Sharing out the kinetic energy in He₄H₂⁹⁺ as a piece of the simple cubic lattice

Nuclei 1–6, of charges 2, 1, 2, 1, 2, 2, are fixed at (0,0,1), (1,0,0), (1,0,1), (1,1,0), (1,1,1) and (2,1,1), in units of 1.2. An electron in ℝ³, at distances r₁, …, r₆ from them, has H = −½Δ − 2/r₁ − 1/r₂ − 2/r₃ − 1/r₄ − 2/r₅ − 2/r₆ in atomic units. How well do fragments of fewer than 6 nuclei bound its ground energy E from below?

Bounds are rounded outwards (lower ones down, upper ones up). Gaps, and the percentages of them closed, come from the printed bounds.

The point group C₂ makes the sites within {1,6}, {2,4} and {3,5} equivalent. The distances are
site | to 1 | to 2 | to 3 | to 4 | to 5 | to 6
1 | 0 | 1.70 | 1.2 | 2.08 | 1.70 | 2.68
2 | 1.70 | 0 | 1.2 | 1.2 | 1.70 | 2.08
3 | 1.2 | 1.2 | 0 | 1.70 | 1.2 | 1.70

If H is an average of Hamiltonians with charges on fewer sites, E is at least the average of their ground energies, since H's ground state is a trial state for each of these fragments. If each fragment's weight is shared among its images under C₂, it's enough to match the total charges 4 on {1,6}, 2 on {2,4} and 4 on {3,5}. Single atoms do best with charge 10 each and the weights 2/5, 1/5 and 2/5, which gives E ≥ −50. For more sites, a search with linear programs picks weights, and charges in steps of 0.5. Beyond pairs it skips some sets of sites, favouring the most spread out. Pairs are certified in spheroidal coordinates, larger fragments by Birman–Schwinger.

With nearest-neighbour pairs:
−½Δ − 5/r₁ − 5/r₃ (sites 1.2 apart) ≥ −16.97, weight 4/5
−½Δ − 5/r₂ − 5/r₄ (sites 1.2 apart) ≥ −16.97, weight 1/5
The charges add up: (4/5)(5) = 4 on {1,6}; (1/5)(10) = 2 on {2,4}; (4/5)(5) = 4 on {3,5}. So E ≥ −(4/5)(16.97) − (1/5)(16.97) ≥ −16.97.

With all pairs:
−½Δ − 5/r₁ − 5/r₅ (sites 1.70 apart) ≥ −15.50, weight 2/5
−½Δ − 5/r₁ − 5/r₆ (sites 2.68 apart) ≥ −14.37, weight 1/5
−½Δ − 5/r₂ − 5/r₅ (sites 1.70 apart) ≥ −15.50, weight 2/5
The charges add up: (2/5)(5) + (1/5)(10) = 4 on {1,6}; (2/5)(5) = 2 on {2,4}; (2/5)(5) + (2/5)(5) = 4 on {3,5}. So E ≥ −(2/5)(15.50) − (1/5)(14.37) − (2/5)(15.50) ≥ −15.28.

With triples:
−½Δ − 3/r₁ − 3/r₂ − 3/r₅ (sites 1.70, 1.70, 1.70 apart) ≥ −8.52, weight 17/127
−½Δ − 3.5/r₁ − 3.5/r₂ − 3.5/r₅ ≥ −10.64, weight 58/127
−½Δ − 3.5/r₁ − 3/r₃ − 3.5/r₅ (sites 1.2, 1.70, 1.2 apart) ≥ −11.38, weight 28/127
−½Δ − 3/r₁ − 3/r₃ − 3.5/r₆ (sites 1.2, 2.68, 1.70 apart) ≥ −9.38, weight 24/127
The charges add up: (17/127)(3) + (58/127)(3.5) + (28/127)(3.5) + (24/127)(6.5) = 4 on {1,6}; (17/127)(3) + (58/127)(3.5) = 2 on {2,4}; (17/127)(3) + (58/127)(3.5) + (28/127)(6.5) + (24/127)(3) = 4 on {3,5}. So E ≥ −(17/127)(8.52) − (58/127)(10.64) − (28/127)(11.38) − (24/127)(9.38) ≥ −10.29.

With quadruples:
−½Δ − 2.5/r₁ − 2.5/r₂ − 2/r₅ − 2.5/r₆ (sites 1.70, 1.70, 2.68, 1.70, 2.08, 1.2 apart) ≥ −7.66, weight 4/11
−½Δ − 2.5/r₁ − 2.5/r₃ − 2.5/r₄ − 2.5/r₅ (sites 1.2, 2.08, 1.70, 1.70, 1.2, 1.2 apart) ≥ −9.57, weight 18/55
−½Δ − 3/r₁ − 3/r₃ − 3/r₄ − 3/r₅ ≥ −12.12, weight 1/11
−½Δ − 2.5/r₁ − 2.5/r₃ − 2.5/r₅ − 2.5/r₆ (sites 1.2, 1.70, 2.68, 1.2, 1.70, 1.2 apart) ≥ −9.46, weight 12/55
The charges add up: (4/11)(5) + (18/55)(2.5) + (1/11)(3) + (12/55)(5) = 4 on {1,6}; (4/11)(2.5) + (18/55)(2.5) + (1/11)(3) = 2 on {2,4}; (4/11)(2) + (18/55)(5) + (1/11)(6) + (12/55)(5) = 4 on {3,5}. So E ≥ −(4/11)(7.66) − (18/55)(9.57) − (1/11)(12.12) − (12/55)(9.46) ≥ −9.09.

All 6 nuclei together, with 10 Sturmian shells each, give −8.553 ≤ E ≤ −8.517 in 1.8 s. Gaps are measured from −8.517.
fragments | site sets tried | lower | gap/(−E) | previous gap closed | added time
atoms | 3 | −50 | 487% | – | –
nearest-neighbour pairs | 4 | −16.97 | 99% | 80% | 0.1 s
all pairs | 9 | −15.28 | 79% | 20% | 0.4 s
triples | 8 | −10.29 | 21% | 74% | 12 s
quadruples | 8 | −9.09 | 6.7% | 68% | 19 s

By weight, the chosen pairs are 1.90 apart, against 1.62 over all 15 pairs. Searching again without one pair and its equivalents takes −15.28 to −15.57 for {2,5}, −15.39 for {1,6} and −15.35 for {1,5}. The pair bound lets each fragment choose its own state, with these uncertified moments:
state | ⟨−½Δ⟩ | ⟨1/r⟩ at 1,6 | ⟨1/r⟩ at 2,4 | ⟨1/r⟩ at 3,5
{1,5}, charges 5, 5 | 12.3 | 2.77 | – | 2.77
{1,6}, charges 5, 5 | 12.5 | 2.69 | – | –
{2,5}, charges 5, 5 | 12.3 | – | 2.77 | 2.77
all 6 | 2.1 | 0.784 | 0.774 | 1.49
On average they pay 12.3 of kinetic energy for 27.6 of attraction, where the real state pays 2.1 for 10.6.

The nuclei repel by at least 27.00, so the −16.97 from nearest-neighbour pairs, unlike the atoms' bound, puts this geometry above −2, the energy of He⁺ and 5 distant bare nuclei.